The Hartree–Fock weight in carbon disulfide, from energy moments

Carbon disulfide, CS₂, is linear, in the order S–C–S along z. It has S–C = 1.56 Å. Ĥ is the Coulomb Hamiltonian of 12 electrons (26 more are frozen) in 10 orbitals: 6σg² 5σu² 2πu⁴ 2πg⁴ of Hartree–Fock (RHF) in cc-pVDZ, and the 4 virtual combinations closest to the STO-3G space. Its rounded integrals define a finite-basis problem, not the continuum one. Energies are in mEh, with totals counted from E(RHF) = −832.926 Eh. The Fock levels are 6σg −678 (83% on S), 5σu −580 (77% on S), 2πu −524 (57% on S), 2πg −372 (100% on S), 3πu 152 (56% on C), 7σg 371 (62% on S) and 6σu 696 (57% on S). Percentages are uncertified weights of orbitals on sets of like atoms and, below, of vectors in excitations i → a of the RHF determinant (only the largest are listed).

ψ is the lowest of 1844 ¹Ag states (in D₂h), with energy E₀. Bound w = |⟨Φ|ψ⟩|², for the RHF determinant Φ, from its Lanczos coefficients a_k (diagonal) and b_k, which encode its energy moments, and a sharp floor under the second level. Bounds are rounded outwards. Widths are taken from the printed bounds; other table entries, intermediate steps and diagnostics use unrounded values.

As exceptions, (V/D)², the share of the variance and the share of the slack come from the printed numbers.

The second ¹Ag level (85% 2πu → 3πu), rounded down, is β = 245. A verified Cholesky factorization of Ĥ − β plus a rank-one term proves that only ψ lies below it (this step needs the whole matrix, and is not timed below). So w is Φ's whole weight below 245. These are the heaviest excitations in ψ, each with the norm V and mean energy D of its part of ĤΦ, and the first-order weight (V/D)² (all uncertified):
excitation | coupling V | energy D | (V/D)² | weight in ψ
2πg² → 3πu² | 148 | 890 | 0.028 | 0.025
2πu² → 3πu² | 190 | 1060 | 0.032 | 0.021
5σu 2πg → 3πu 7σg | 116 | 1156 | 0.010 | 0.0077
5σu 2πu → 3πu 6σu | 170 | 1670 | 0.010 | 0.0068
6σg 2πu → 3πu 7σg | 129 | 1416 | 0.0083 | 0.0051

Their V² make up 80% of the variance, b₁² = 381.96². With a₁ = 0, Cantelli's inequality gives w ≥ 245²/(245² + 381.96²) ≈ 0.291. Next, a₂ = 1624.93, so the Ritz values are 812.465 ∓ √(812.465² + 381.96²) = −85.31 and 1710.24. As E₀ is below the first, averaging (Ĥ − 1710.24)² in Φ gives w ≤ (381.96² + 1710.24²)/1795.55² ≈ 0.953 (Gauss). For the other side, the pivots of the Lanczos matrix minus β start from d₁ = −245, with d₂ = 1624.93 − 245 + 381.96²/245 = 1975.4. Closing the chain with a* = β + b₂²/d₂ = 245 + 814.93²/1975.4 = 581.2 makes β an eigenvalue, with the levels −162.9, 245 and 2124.1 (Gauss–Radau) and the lowest eigenvector (1, −0.4266, 0.4672). No spectrum with these moments has less weight below β (Chebyshev–Markov–Stieltjes), so w ≥ 1/(1 + 0.4266² + 0.4672²) ≈ 0.714.

Repeating this for 10 steps (34 ms to find a_k and b_k), the lowest levels also enclose E₀ (Lehmann, Ritz). The last column uses the uncertified w = 0.91672:
k | a_k | b_k | d_k | a* | E₀ ≥ | E₀ ≤ | w ≥ | w ≤ | width/(1 − w)
1 | 0 | 382 | −245 | −350 | −595.5 | 0 | 0.291 | 1 | 8.5
2 | 1625 | 815 | 1975 | 581 | −163.0 | −85.3 | 0.714 | 0.953 | 2.9
3 | 2839 | 1426 | 2258 | 1145 | −116.9 | −97.5 | 0.853 | 0.935 | 0.98
4 | 3348 | 1769 | 2203 | 1665 | −107.9 | −101.0 | 0.891 | 0.927 | 0.43
5 | 3966 | 1843 | 2301 | 1721 | −105.1 | −102.5 | 0.906 | 0.922 | 0.19
6 | 4328 | 2039 | 2607 | 1840 | −104.00 | −103.01 | 0.9123 | 0.9192 | 0.083
7 | 3996 | 1932 | 2155 | 1977 | −103.66 | −103.24 | 0.9147 | 0.9180 | 0.040
8 | 4308 | 1935 | 2331 | 1852 | −103.51 | −103.34 | 0.9158 | 0.9173 | 0.018
9 | 3825 | 1756 | 1973 | 1808 | −103.457 | −103.391 | 0.91631 | 0.91696 | 0.0078
10 | 4087 | 1914 | 2279 | 1853 | −103.434 | −103.407 | 0.91653 | 0.91682 | 0.0035

At k = 3, 78% of the slack is in the lower bound, whose spectrum puts 0.10 at 245. The true second level has no weight, and the heaviest excited levels have 0.0090 at 372 (65% 2πu → 3πu), 0.010 at 646 (59% 6σg → 7σg) and 0.0057 at 797 (29% 2πg² → 7σg²), uncertified. Lowering β to 71 or −34 would leave w ≥ 0.697 or 0.276. Knowing E₀ = −103.42 would give Eckart's w ≥ 245/348.42 ≈ 0.703, and Gordon's w ≤ 1/(1 + (103.42/381.96)²) ≈ 0.932, and then [0.885, 0.923] at k = 2, [0.907, 0.919] at k = 3 and [0.9134, 0.9176] at k = 4.

Varying S–C, with new orbitals each time:
S–C | b₁ | a₂ | b₂ | β | w ≥ (Cantelli) | w at k = 2 | w later | heaviest excitation
1.40 Å | 369 | 1771 | 805 | 356 | 0.482 | [0.827, 0.962] | [0.9360, 0.9388] at k = 6 | 2.3% 2πg² → 3πu²
1.56 Å | 382 | 1625 | 815 | 245 | 0.291 | [0.714, 0.953] | [0.9147, 0.9180] at k = 7 | 2.5% 2πg² → 3πu²
1.80 Å | 398 | 1437 | 827 | 112 | 0.073 | [0.454, 0.938] | [0.8644, 0.8683] at k = 9 | 3.0% 2πu² → 3πu²
2.10 Å | 361 | 1198 | 791 | −2 | none | [0.129, 0.929] | [0.7328, 0.7371] at k = 12 | 6.5% 2πu → 3πu
2.50 Å | 222 | 912 | 598 | −83 | none | [0, 0.950] | [0.3473, 0.3519] at k = 18 | 19% 2πu → 3πu

So w falls at each step from 1.40 Å to 2.50 Å.